Local energies for the transverse-field Ising model on a wheel with five spokes

The bonds ⟨ij⟩ are 1–2, 1–5, 1–6, 2–3, 2–6, 3–4, 3–6, 4–5, 4–6, 5–6. With Pauli matrices, H = Σ J ZᵢZⱼ − Σ h Xᵢ. Enclose the lowest eigenvalue E₀ for
  (a) J = 1; h = 2 on site 6 and 3 elsewhere
  (b) J = 1; h = 1
  (c) J = 1 on 1–2, 1–5, 2–3, 3–4, 4–5 and −1 elsewhere; h = 4 on site 6 and 3 elsewhere

Bounds are rounded outwards (lower ones down, upper ones up). Percentages come from the rounded numbers as printed.

(a) No off-diagonal element is positive, so by Perron–Frobenius some ground state is nonnegative and has every symmetry. Up to the site permutations (1 2 3 4 5) and (1 2)(3 5), and flipping all spins, the amplitudes (with their weights) are ψ₁ on ↑↑↑↑↑↑ (2), ψ₂ on ↓↑↑↑↑↑ (10), ψ₃ on ↑↑↑↑↑↓ (2), ψ₄ on ↓↓↑↑↑↑ (10), ψ₅ on ↓↑↓↑↑↑ (10), ψ₆ on ↓↑↑↑↑↓ (10), ψ₇ on ↓↓↓↑↑↑ (10), ψ₈ on ↓↓↑↓↑↑ (10). The weight w counts the configurations that share an amplitude. H is symmetric for the squared norm Σ wψ², and ⟨H⟩ = Σ wψ(Hψ)/Σ wψ². On the amplitudes, H acts as
  (Hψ)₁ = 10ψ₁ − 15ψ₂ − 2ψ₃
  (Hψ)₂ = −3ψ₁ + 4ψ₂ − 6ψ₄ − 6ψ₅ − 2ψ₆
  (Hψ)₃ = −2ψ₁ − 15ψ₆
  (Hψ)₄ = −6ψ₂ + 2ψ₄ − 8ψ₇ − 3ψ₈
  (Hψ)₅ = −6ψ₂ − 2ψ₅ − 3ψ₇ − 8ψ₈
  (Hψ)₆ = −2ψ₂ − 3ψ₃ − 2ψ₆ − 6ψ₇ − 6ψ₈
  (Hψ)₇ = −8ψ₄ − 3ψ₅ − 6ψ₆
  (Hψ)₈ = −3ψ₄ − 8ψ₅ − 6ψ₆ − 4ψ₈
The row sums are −7, −13, −17, −15, −19, −19, −17, −21, so E₀ ≥ −21 (Gershgorin).

For any positive ψ, the lowest level is a weighted average of the entry-by-entry ratios Hψ/ψ, as the overlap of ψ with that nonnegative ground state shows. So the least ratio is a lower bound (Barta), while ⟨H⟩ is an upper bound. ψ = (3, 4, 5, 4, 5, 5, 4, 6) gives Hψ = (−40, −57, −81, −66, −94, −93, −77, −106), with ratios of about −13.33, −14.25, −16.2, −16.5, −18.8, −18.6, −19.25, −17.67. The least gives E₀ ≥ −77/4 = −19.25, and ⟨H⟩ = (−240 − 2280 − 810 − 2640 − 4700 − 4650 − 3080 − 6360)/(18 + 160 + 50 + 160 + 250 + 250 + 160 + 360) = −3095/176 ≤ −17.5852.

ψ = (7, 11, 15, 12, 17, 17, 14, 20) gives Hψ = (−125, −185, −269, −214, −302, −305, −249, −354), with ratios of about −17.86, −16.82, −17.93, −17.83, −17.76, −17.94, −17.79, −17.7. The least gives E₀ ≥ −305/17 ≥ −17.9412, and ⟨H⟩ = (−1750 − 20350 − 8070 − 25680 − 51340 − 51850 − 34860 − 70800)/(98 + 1210 + 450 + 1440 + 2890 + 2890 + 1960 + 4000) ≤ −17.7199.

Hence −17.9412 ≤ E₀ ≤ −17.7199, a gap of 1.6% of the trial energy's depth below the best unsymmetrized configuration (at −4). Numerically (uncertified) E₀ ≈ −17.7241, so the lower bound has 98% of the slack.

(b) Now
  (Hψ)₁ = 10ψ₁ − 5ψ₂ − ψ₃
  (Hψ)₂ = −ψ₁ + 4ψ₂ − 2ψ₄ − 2ψ₅ − ψ₆
  (Hψ)₃ = −ψ₁ − 5ψ₆
  (Hψ)₄ = −2ψ₂ + 2ψ₄ − 3ψ₇ − ψ₈
  (Hψ)₅ = −2ψ₂ − 2ψ₅ − ψ₇ − 3ψ₈
  (Hψ)₆ = −ψ₂ − ψ₃ − 2ψ₆ − 2ψ₇ − 2ψ₈
  (Hψ)₇ = −3ψ₄ − ψ₅ − 2ψ₆
  (Hψ)₈ = −ψ₄ − 3ψ₅ − 2ψ₆ − 4ψ₈
The row sums are 4, −2, −6, −4, −8, −8, −6, −10, so E₀ ≥ −10.

ψ = (1, 2, 2, 2, 4, 3, 2, 5) gives Hψ = (−2, −8, −16, −11, −29, −24, −16, −40), with ratios −2, −4, −8, −5.5, −7.25, −8, −8, −8. The least gives E₀ ≥ −8, and ⟨H⟩ = (−4 − 160 − 64 − 220 − 1160 − 720 − 320 − 2000)/(2 + 40 + 8 + 40 + 160 + 90 + 40 + 250) = −332/45 ≤ −7.3777.

ψ = (2, 4, 7, 5, 11, 10, 6, 16) gives Hψ = (−7, −28, −52, −32, −84, −75, −46, −122), with ratios of about −3.5, −7, −7.43, −6.4, −7.64, −7.5, −7.67, −7.625. The least gives E₀ ≥ −23/3 ≥ −7.6667, and ⟨H⟩ = (−28 − 1120 − 728 − 1600 − 9240 − 7500 − 2760 − 19520)/(8 + 160 + 98 + 250 + 1210 + 1000 + 360 + 2560) ≤ −7.5267.

Hence −7.6667 ≤ E₀ ≤ −7.5267, a gap of 4.0% of the trial energy's depth below the best unsymmetrized configuration (at −4). Numerically E₀ ≈ −7.5377, so the lower bound has 92% of the slack.

(c) Now
  (Hψ)₁ = −15ψ₂ − 4ψ₃
  (Hψ)₂ = −3ψ₁ − 2ψ₂ − 6ψ₄ − 6ψ₅ − 4ψ₆
  (Hψ)₃ = −4ψ₁ + 10ψ₃ − 15ψ₆
  (Hψ)₄ = −6ψ₂ − 10ψ₇ − 3ψ₈
  (Hψ)₅ = −6ψ₂ − 4ψ₅ − 3ψ₇ − 10ψ₈
  (Hψ)₆ = −4ψ₂ − 3ψ₃ + 4ψ₆ − 6ψ₇ − 6ψ₈
  (Hψ)₇ = −10ψ₄ − 3ψ₅ − 6ψ₆ + 2ψ₇
  (Hψ)₈ = −3ψ₄ − 10ψ₅ − 6ψ₆ − 2ψ₈
The row sums are −19, −21, −9, −19, −23, −15, −17, −21, so E₀ ≥ −23.

ψ = (5, 5, 3, 4, 6, 4, 4, 5) gives Hψ = (−87, −101, −50, −85, −116, −67, −74, −106), with ratios of about −17.4, −20.2, −16.67, −21.25, −19.33, −16.75, −18.5, −21.2. The least gives E₀ ≥ −85/4 = −21.25, and ⟨H⟩ = (−870 − 5050 − 300 − 3400 − 6960 − 2680 − 2960 − 5300)/(50 + 250 + 18 + 160 + 360 + 160 + 160 + 250) = −215/11 ≤ −19.5454.

ψ = (12, 14, 7, 12, 17, 10, 11, 15) gives Hψ = (−238, −278, −128, −239, −335, −193, −209, −296), with ratios of about −19.83, −19.86, −18.29, −19.92, −19.71, −19.3, −19, −19.73. The least gives E₀ ≥ −239/12 ≥ −19.9167, and ⟨H⟩ = (−5712 − 38920 − 1792 − 28680 − 56950 − 19300 − 22990 − 44400)/(288 + 1960 + 98 + 1440 + 2890 + 1000 + 1210 + 2250) ≤ −19.6429.

Hence −19.9167 ≤ E₀ ≤ −19.6429, a gap of 1.8% of the trial energy's depth below the best unsymmetrized configuration (at −4). Numerically E₀ ≈ −19.6476, so the lower bound has 98% of the slack.